Is there a gap in a qubit chain with the moves 001 ↔ 010 and 011 ↔ 110?

Each site of an infinite chain has the states |0⟩, |1⟩, and H = Σhᵢ, where hᵢ acts on 3 consecutive sites as P₁ + P₂ + P₃, with orthogonal projectors on
P₁: 2|001⟩ + |010⟩
P₂: 2|011⟩ − 3|110⟩
P₃: |100⟩
Bound Δ, the infimum of the positive spectrum over all finite defects and domain walls between zero-energy states.

All bounds are rounded outwards (lower ones down, upper ones up). The percentage width comes from the printed bounds, as does the percentage after “at least”, which is rounded down.

The moves conserve the count N(1). Up to period 3, the repeating patterns on which no term acts are 0 and 1.

Upper bounds. H maps a finite defect in such patterns only to other shapes and positions of it, and any positive level among these is at least Δ (z is the Bloch phase per step, tried at ±1). A search of hundreds of defects for low levels gave these examples:
- …000 1 000… only hops, in steps of 1. On it 5H = 10 + 2z + 2z⁻¹. At z = −1 this is 6/5.
- …111 0 111… only hops, in steps of 2. On it 13H = 13 − 6z − 6z⁻¹. At z = 1 this is 1/13.

On 4 sites, h₁+h₂ splits the strings on which it acts into connected classes:
0001 0010 0100: [[4,2,0], [2,5,2], [0,2,6]]/5, eigenvalues 2/5, 1, 8/5
0011 0101 0110 1100: [[72,26,−30,0], [26,13,0,0], [−30,0,65,−30], [0,0,−30,110]]/65, characteristic polynomial 845x⁴ − 3380x³ + 4097x² − 1434x + 16, eigenvalues 0.0115, 0.582, 1.42, 1.99
0111 1101 (and 1 more with this spectrum): [[4,−6], [−6,9]]/13, eigenvalues 0, 1
1000: 1
1001 1010: [[9,2], [2,1]]/5, characteristic polynomial 5x² − 10x + 1, eigenvalues (5 − 2√5)/5, (5 + 2√5)/5

On 5 sites, h₁+h₂+h₃ has these classes:
00001 00010 00100 01000: [[4,2,0,0], [2,5,2,0], [0,2,10,2], [0,0,2,6]]/5, characteristic polynomial (x − 1)(25x³ − 100x² + 112x − 32), eigenvalues 0.439, 1, 1.28, 2.28
00011 00101 00110 01001 01010 01100 11000: [[72,26,−30,0,0,0,0], [26,65,0,26,0,0,0], [−30,0,117,0,26,−30,0], [0,26,0,130,26,0,0], [0,0,26,26,26,0,0], [0,0,−30,0,0,130,−30], [0,0,0,0,0,−30,110]]/65, eigenvalues 0.153, 0.587, 1.10, 1.37, …
00111 01011 01101 01110 11001 11010: [[72,26,−30,0,0,0], [26,33,0,−30,0,0], [−30,0,65,0,−30,0], [0,−30,0,65,0,−30], [0,0,−30,0,162,26], [0,0,0,−30,26,58]]/65, characteristic polynomial (13x − 7)(13x − 19)(845x⁴ − 4225x³ + 6164x² − 2528x + 32), eigenvalues 0.0131, 7/13, 0.665, 19/13, …
01111 11011 11110: [[4,−6,0], [−6,13,−6], [0,−6,9]]/13, eigenvalues 0, 7/13, 19/13
10000: 1
10001 10010 10100: [[9,2,0], [2,10,2], [0,2,6]]/5, eigenvalues 1, 8/5, 12/5
10011 10101 10110 11100: [[137,26,−30,0], [26,13,0,0], [−30,0,65,−30], [0,0,−30,110]]/65, characteristic polynomial 845x⁴ − 4225x³ + 6541x² − 3139x + 266, eigenvalues 0.107, 0.671, 1.84, 2.38
10111 11101: [[4,−6], [−6,9]]/13, eigenvalues 0, 1

A short certificate, checked exactly, is M = 0.08{h₁,h₂} + 0.35{h₂,h₃} + 0.4{h₃,h₄} + 0.17{h₄,h₅} + 0.15{h₁,h₃} + 0.45{h₂,h₄} + 0.4{h₃,h₅} + 0.3{h₁,h₄} + 0.7{h₂,h₅} + {h₁,h₅} + ΣᵢΣ_P aᵢ(P) Pᵢ ≥ 0, where h = ΣP:
projector | a₁, a₂, a₃, a₄, a₅ | 1 − Σa
P₁ | 0.08, 0.3, 0.34, 0.18, 0.04 | 0.06
P₂ | 0.07, 0.2, 0.25, 0.22, 0.2 | 0.06
P₃ | 0.2, 0.55, 0.25, −0.05, −0.01 | 0.06
The anticommutators have total weight 1 at each distance up to 4, as in H², and farther terms commute and have products ≥ 0. So the translates of M add up to at most H² − 0.06H, and Δ ≥ 0.06.

Lower bounds. Let εₘ be the least nonzero level of m consecutive terms with open ends. Terms more than 2 apart commute, so their products are ≥ 0, and ‖h‖ ≤ 1. Squaring the block and adding its translates, as Knabe did, then gives Δ ≥ (mεₘ − 2²)/(m − 2), which no length below makes positive. More flexibly, a semidefinite program makes Σᵢⱼhᵢhⱼ/(m − |i − j|) − γΣhᵢ/m + Y⊗1 − 1⊗Y ≥ 0 on the block, where Y acts on the excited states of m − 1 terms, within each class of strings that they connect. Over all translates Y cancels and only distant products are missing, so H² ≥ γH and Δ ≥ γ.
m | largest matrix | εₘ ≥ | in the class of | unknowns in Y | γ | seconds
3 | 7 | 0.0130 | 00111 | 22 | 0.0206 | 0.03
4 | 13 | 0.0138 | 001111 | 80 | 0.0769230 | 0.05
5 | 24 | 0.0130 | 0011111 | – | not run | <0.01
6 | 46 | 0.0131 | 00111111 | – | not run | 0.01
7 | 86 | 0.0125 | 001111111 | – | not run | 0.02
8 | 166 | 0.0125 | 0011111111 | – | not run | 0.05
9 | 314 | 0.0122 | 00111111111 | – | not run | 0.2

What mattered at m = 4. Each version of that inequality is limited by a worst block state (uncertified), whose products at distance 0, 1, … add up to about the best γ, in units of its energy. With Y = 0 it has 38, 34, 15, 13% of its energy on successive terms, whereas Y forces equal shares.
version | % of its energy in the leading parts of h | products by distance | γ
Y = 0 | P₃: 51, P₁: 41, P₂: 8 | 1.000, −0.999, −0.310, ≈0 | none
no products beyond distance 2 | P₂: 38, P₁: 38, P₃: 24 | 1.0000, −0.4913, −0.4651 | 0.0436
full | P₂: 100 | 1.0000, ≈0, −0.9231, ≈0 | 0.0769230

So 0.0769230 ≤ Δ ≤ 1/13, a width of under 0.001% of the upper bound. The level ε₉ ≤ 0.0123, with 14, 51, 20, 8, 5, 1, 1, <1, <1% of its energy on successive terms, lies at least 84% below Δ: the ends put it inside the bulk gap.